Quenched free energy of a disordered monomer–dimer gas on a ladder

Dimers cover bonds of an infinite two-leg ladder without sharing sites. A step adds a rung, with weight u for a dimer on it, and x for each dimer from it to the next rung. Steps are independently of type A with (x, u) = (6, 3) or B with (x, u) = (1, 1), with probabilities 2/3 and 1/3. Bound γ = lim ⟨ln Z⟩/N = −βf per step.

Bounds are rounded outwards (lower ones down, upper ones up), as are the least and greatest ratios below. Gaps come from the printed numbers.

The state is the number of dimers that reach forward, 0, 1 or 2. From the old state (row) to the new (column), the transfer matrices are A = [4 12 36; 1 6 0; 1 0 0] and B = [2 2 1; 1 1 0; 1 0 0].

By Jensen, averaging Z itself bounds γ from above: (2/3)A + (1/3)B = [10 26 73; 3 13 0; 3 0 0]/3 has the characteristic polynomial 9λ³ − 69λ² − 167λ + 949 and top eigenvalue 8.3793, so γ ≤ 2.1258. Multiplying each type's matrix by some c > 0 only adds ⟨ln c⟩ to γ, but can improve this annealed bound (Morita). Annealing shifts the types' frequencies to 0.826 and 0.174, and c = (2, 5) counters that. It gives [26 58 149; 9 29 0; 9 0 0]/3, with eigenvalue 20.9328, and subtracting (2/3) ln 2 + (1/3) ln 5 leaves γ ≤ 2.0428. Such weights on runs of 2, 3 and 4 steps give 2.03538, 2.03464 and 2.034523. From below, ln Z is convex in the entries' logarithms, so each entry may be replaced by its geometric mean: [3.175 6.604 10.90; 1 3.302 0; 1 0 0] has eigenvalue 6.7251, and γ ≥ 1.9058.

End the product of matrices with the column e = (4, 1, 1), which doesn't change γ. A step M after the k steps W multiplies Z by a weighted mean of the ratios of WMe's components to We's, whatever came earlier. So the mean logarithms of the least and greatest ratio bound γ.
k = 0: Ae = (64, 10, 4): 4 to 16; Be = (11, 5, 4): 11/4 to 5. So (2/3) ln 4 + (1/3) ln(11/4) ≤ γ ≤ (2/3) ln 16 + (1/3) ln 5, or 1.261 ≤ γ ≤ 2.385.
k = 1: AAe = (520, 124, 64): 65/8 to 16; ABe = (248, 41, 11): 11/4 to 41/10; BAe = (152, 74, 64): 152/11 to 16; BBe = (36, 16, 11): 11/4 to 36/11. So (4/9) ln(65/8) + (1/3) ln(11/4) + (2/9) ln(152/11) ≤ γ ≤ (2/3) ln 16 + (2/9) ln(41/10) + (1/9) ln(36/11), or 1.851 ≤ γ ≤ 2.294.
k = 2: AAAe = (5872, 1264, 520): 65/8 to 734/65; AABe = (1880, 494, 248): 47/13 to 247/62; ABAe = (3800, 596, 152): 152/11 to 475/31; ABBe = (732, 132, 36): 183/62 to 36/11; BAAe = (1352, 644, 520): 65/8 to 169/19; BABe = (589, 289, 248): 31/8 to 289/74; BBAe = (516, 226, 152): 152/11 to 43/3; BBBe = (115, 52, 36): 115/36 to 36/11. So 1.928 ≤ γ ≤ 2.082.
k = 3: AAAAe = (57376, 13456, 5872): 9.771 to 734/65; AAABe = (22376, 4844, 1880): 47/13 to 3.833; AABAe = (27824, 7376, 3800): 74/5 to 475/31; AABBe = (5808, 1524, 732): 183/62 to 726/235; ABAAe = (31856, 5216, 1352): 8.383 to 169/19; ABABe = (14752, 2323, 589): 31/8 to 3.898; ABBAe = (10248, 1872, 516): 14 to 43/3; ABBBe = (2380, 427, 115): 115/36 to 595/183; BAAAe = (14792, 7136, 5872): 10.940 to 734/65; BAABe = (4996, 2374, 1880): 47/13 to 3.696; BABAe = (8944, 4396, 3800): 15.185 to 475/31; BABBe = (1764, 864, 732): 183/62 to 2.995; BBAAe = (4512, 1996, 1352): 376/43 to 169/19; BBABe = (2004, 878, 589): 31/8 to 439/113; BBBAe = (1636, 742, 516): 14.226 to 43/3; BBBBe = (370, 167, 115): 115/36 to 74/23. The unrounded ratios give 2.013 ≤ γ ≤ 2.068.

Gaps are relative to the plain annealed bound's excess over the last row's midpoint, 0.0913.
k | sequences | γ ≥ | γ ≤ | gap | time
3 | 16 | 2.013 | 2.068 | 60% | <0.01 s
4 | 32 | 2.020 | 2.041 | 23% | <0.01 s
5 | 64 | 2.0319 | 2.0388 | 7.6% | <0.01 s
6 | 128 | 2.0327 | 2.0353 | 2.8% | <0.01 s
7 | 256 | 2.03418 | 2.03505 | 0.95% | <0.01 s
8 | 512 | 2.03428 | 2.03460 | 0.35% | <0.01 s
10 | 2,048 | 2.034475 | 2.034515 | 0.044% | 0.01 s
12 | 8,192 | 2.0344988 | 2.0345038 | 0.0055% | 0.04 s
14 | 32,768 | 2.03450183 | 2.03450246 | 0.00069% | 0.1 s

The periodic chain ABA = [248 792 2016; 41 144 288; 11 36 72] grows at 2.0481 per step, above γ. Long pure stretches, with eigenvalues 10.2929 and 3.2143, give 1.9435, below γ.